Diffusion coefficient of an exclusion process with neighbour-dependent hopping

Each site of an infinite chain is empty (0) or holds a particle (1). Strings of adjacent sites change at these rates:
0100 ⇌ 0010: 4 both ways
0101 ⇌ 0011: 1 both ways
1100 ⇌ 1010: 1 both ways
1101 ⇌ 1011: 4 both ways
In equilibrium the sites are independent, and 0, 1 have probabilities 1/2, 1/2. Particles are conserved, so there is no gap: if nothing else is conserved, hydrodynamics predicts that a wave of small wave number k relaxes at the rate Dk². Bound the Green–Kubo coefficient D.

Bounds are rounded outwards (lower ones down, upper ones up). Percentages come from the printed bounds, and the one after “at least” is rounded down.

The density is 1/2, and the particle number's variance per site is χ = 1/4. By the Varadhan–Spohn formula, Dχ is the infimum of ΣPc(d + δG)². The sum is over the forward moves, of probability P, rate c and particle displacement d, and δG is the change in any weighted count G of local patterns. G = 0 gives Dχ ≤ (1/16)(4) + (1/16) + (1/16) + (1/16)(4) = 5/8, so D ≤ 5/2.

Upper bounds. Let N count a pattern, with * for any site. Scaling one count optimally removes b²/A, where b = ΣPc·d·δG and A = ΣPc·δG². For G = N(1*11) − N(11*1), the flux Pc splits by (d, δG) as (1, −1): 9/128, (1, 0): 21/64, (1, 1): 25/128, (1, 2): 1/32. The distinct gains from a pattern of up to 4 sites that contains no 0, alone or less its mirror image:
G | b | A | D ≤
N(1*11) | 3/32 | 15/64 | 2.350
N(1*11) − N(11*1) | 3/16 | 25/64 | 2.140

Lower bounds. Take other reversible rates a, of either sign, on the same moves, such that forward minus backward rates in a window equal h(window less its last site) − h(window less its first). Then ΣPa·δG = 0 for every G, and Cauchy–Schwarz gives Dχ ≥ (ΣPad)²/Σ(Pa²/c).
With each rule padded to 4 sites, take a = 1 for 0100→0010, 1 for 0101→0011, 1 for 1100→1010, 1 for 1101→1011. Then h = [*1*], where brackets test a pattern. So Dχ ≥ (1/4)²/(5/32), and D ≥ 8/5.
With each rule padded to 6 sites, take a = 4 for 001000→000100, 3 for 001001→000101, 3 for 101000→100100, 2 for 101001→100101, 2 for 001010→000110, 3 for 001011→000111, 1 for 101010→100110, 2 for 101011→100111, 2 for 011000→010100, 1 for 011001→010101, 3 for 111000→110100, 2 for 111001→110101, 2 for 011010→010110, 3 for 011011→010111, 3 for 111010→110110, 4 for 111011→110111. Then h = 4[**1**] − [**1*1] − 2[**11*] + 2[**111] + [*1**1] + [*1*1*] − 2[*1*11] − 2[*11**] + 2[*111*] + [1**1*] − [1*1**] − 2[11*1*] + 2[111**]. So Dχ ≥ (5/8)²/(55/64), and D ≥ 20/11.

Optimizing over all patterns, or all such rates, within a window:
sites | independent choices of a | D ≥ | D ≤ | seconds
2 | – | – | 2.500 | <0.01
3 | – | – | 2.500 | <0.01
4 | 2 | 1.600 | 2.140 | <0.01
5 | – | – | 2.088 | 0.01
6 | 4 | 1.818 | 2.056 | 0.04
7 | – | – | 2.046 | 0.1
8 | 10 | 1.961 | 2.041 | 0.8
10 | 32 | 1.999 | – | 1

So 1.999 ≤ D ≤ 2.041, a width of 2.1% of the upper bound. The uncorrelated estimate G = 0 is too high by at least 22%. With the same rates at other densities (a on 8 sites, G on 7):
density | bound from G = 0 | D ≥ | D ≤
1/10 | 3.460 | 3.401 | 3.409
1/4 | 2.875 | 2.593 | 2.632
3/4 | 2.875 | 2.593 | 2.632
9/10 | 3.460 | 3.401 | 3.409